Three qubits on a chain with XY exchange, and one mode with bond coupling

With Pauli matrices X, Y, Z and an untruncated oscillator a, in units of a's quantum,
H = 0.5(Z₁ + Z₂ + Z₃) − 0.5(X₁X₂ + Y₁Y₂ + X₂X₃ + Y₂Y₃) + a†a + 0.2(X₁X₂ + Y₁Y₂ − X₂X₃ − Y₂Y₃)(a + a†).
Bound the ground energy E from below, by sums of squares and by constraints on the ground state's moments.

Bounds are rounded outwards (lower ones down, upper ones up). Gaps and percentages come from the printed numbers.

H is real and commutes with Z₁Z₂Z₃ and the relabelling (3 → 1, 1 → 3, a → −a). A Ritz state with up to 6 quanta gives E ≤ −1.98714772, which is S ≈ 0.0729 below the uncoupled level at −1.9142. Dropping the square A†A with A = 0.2(X₁X₂ + Y₁Y₂ − X₂X₃ − Y₂Y₃) + a leaves −0.16 + 0.5(Z₁ + Z₂ + Z₃) − 0.5(X₁X₂ + Y₁Y₂ + X₂X₃ + Y₂Y₃) + 0.08(Z₁Z₂ + X₁X₃ + Y₁Y₃ + Z₂Z₃), so E ≥ −2.0833, a gap of 1.3 S.

Any other squares A†A may be dropped too, if what remains acts on the qubits alone. Letting A combine a, a† and qubit operators of the same symmetry gives −1.98794, closing 99% of that gap. Further terms in A, the best pair first, with the runners-up in brackets:
X₁X₃a and X₁X₃a†: −1.987226, 99.9% closed (in their place, the pair with Y₁Y₃a would reach about −1.987226 and that with X₁Z₂X₃a −1.987226).

Pruned and rounded, such a certificate is H = R + Σ Qᵢⱼvᵢ†vⱼ, with Q positive semidefinite and given by its lower triangle:
v = (X₁X₂ − X₂X₃, Y₁Y₂ − Y₂Y₃, i(X₁Z₂Y₃ − Y₁Z₂X₃), a, a†),
Q = [0.097; 0.095, 0.097; −0.121, −0.121, 0.17; 0.145, 0.145, −0.082, 0.956; 0.055, 0.055, −0.082, 0, 0.044].
Expanding reproduces H's terms with oscillators, here up to adjoints and relabelling:
X₁X₂a: 0.145 + 0.055 = 0.2
Y₁Y₂a: 0.145 + 0.055 = 0.2
a†a: 0.956 + 0.044 = 1
iX₁Z₂Y₃a: 0.082 − 0.082 = 0
What remains is R = −0.772 + 0.5(Z₁ + Z₂ + Z₃) − 0.258(X₁X₂ + Y₁Y₂ + X₂X₃ + Y₂Y₃) + 0.19(Z₁Z₂ + Z₂Z₃) + 0.194(X₁X₃ + Y₁Y₃) + 0.34Z₁Z₃, whose lowest eigenvalue gives E ≥ −2. This short version closes 87% of the first gap.

Allowing every A that is linear in the oscillator is the same as minimizing ⟨H⟩ over moments of degree 2 with all ⟨A†A⟩ ≥ 0, and gives −1.9871494. An eigenstate also has ⟨[H, O]⟩ = 0.
A ground state has ⟨O†[H, O]⟩ ≥ 0 as well, since O cannot lower its energy. One case limits the fourth moment:
O = a²: ⟨0.4(X₁X₂a†²a + Y₁Y₂a†²a − X₂X₃a†²a − Y₂Y₃a†²a) + 2a†²a²⟩ ≤ 0.

In the table O runs over the products whose commutator fits the degree, and ⟨Oᵢ†[H, Oⱼ]⟩ is a positive matrix. A row keeps the bound from a subset of its constraints if that came out higher.
constraints | moments | lower bound | gap/S | time
degree 2: squares | 59 | −1.9871494 | 2.3e-5 | 30 ms
and [H, O] | 59 | −1.9871488 | 1.5e-5 | 30 ms
and O†[H, O] | 59 | −1.9871488* | 1.5e-5 | 0.1 s
degree 4: squares alone | 137 | −1.9871494 | 2.3e-5 | 90 ms
and O†[H, O] for O = a² | 137 | −1.98714790 | 2.5e-6 | 0.1 s
and [H, O] | 137 | −1.98714782 | 1.4e-6 | 0.1 s
and O†[H, O] | 137 | −1.98714782* | 1.4e-6 | 2 s
*Proved, but the solver was too inaccurate to tell whether these constraints give more.
Squares of degree 4 alone gain nothing, as their quartic terms cannot cancel. The solver's residuals are bounded with the ground state's ‖aᵏψ‖ ≤ 0.8ᵏ, which follows from taking those powers for O. Maximizing ⟨H⟩ under the last row's constraints gives E ≤ −1.9871473 with no trial state.

With ⟨H⟩ held below the Ritz bound, the sixth row encloses these moments of the equal mixture of ground states:
moment | first row's optimum (uncertified) | proved
⟨Z₁⟩ | −0.509 | [−0.5094, −0.5093]
⟨Z₂⟩ | 0.019 | [0.0186, 0.0187]
⟨X₁X₂⟩ | 0.683 | [0.6827, 0.6828]
⟨Y₁Y₂⟩ | 0.683 | [0.6827, 0.6828]
⟨X₁X₂a⟩ | −0.100 | [−0.1005, −0.1004]
⟨Y₁Y₂a⟩ | −0.100 | [−0.1005, −0.1004]
⟨a²⟩ | 0.080 | [0.0803, 0.0804]
⟨a†a⟩ | 0.039 | [0.0391, 0.0392]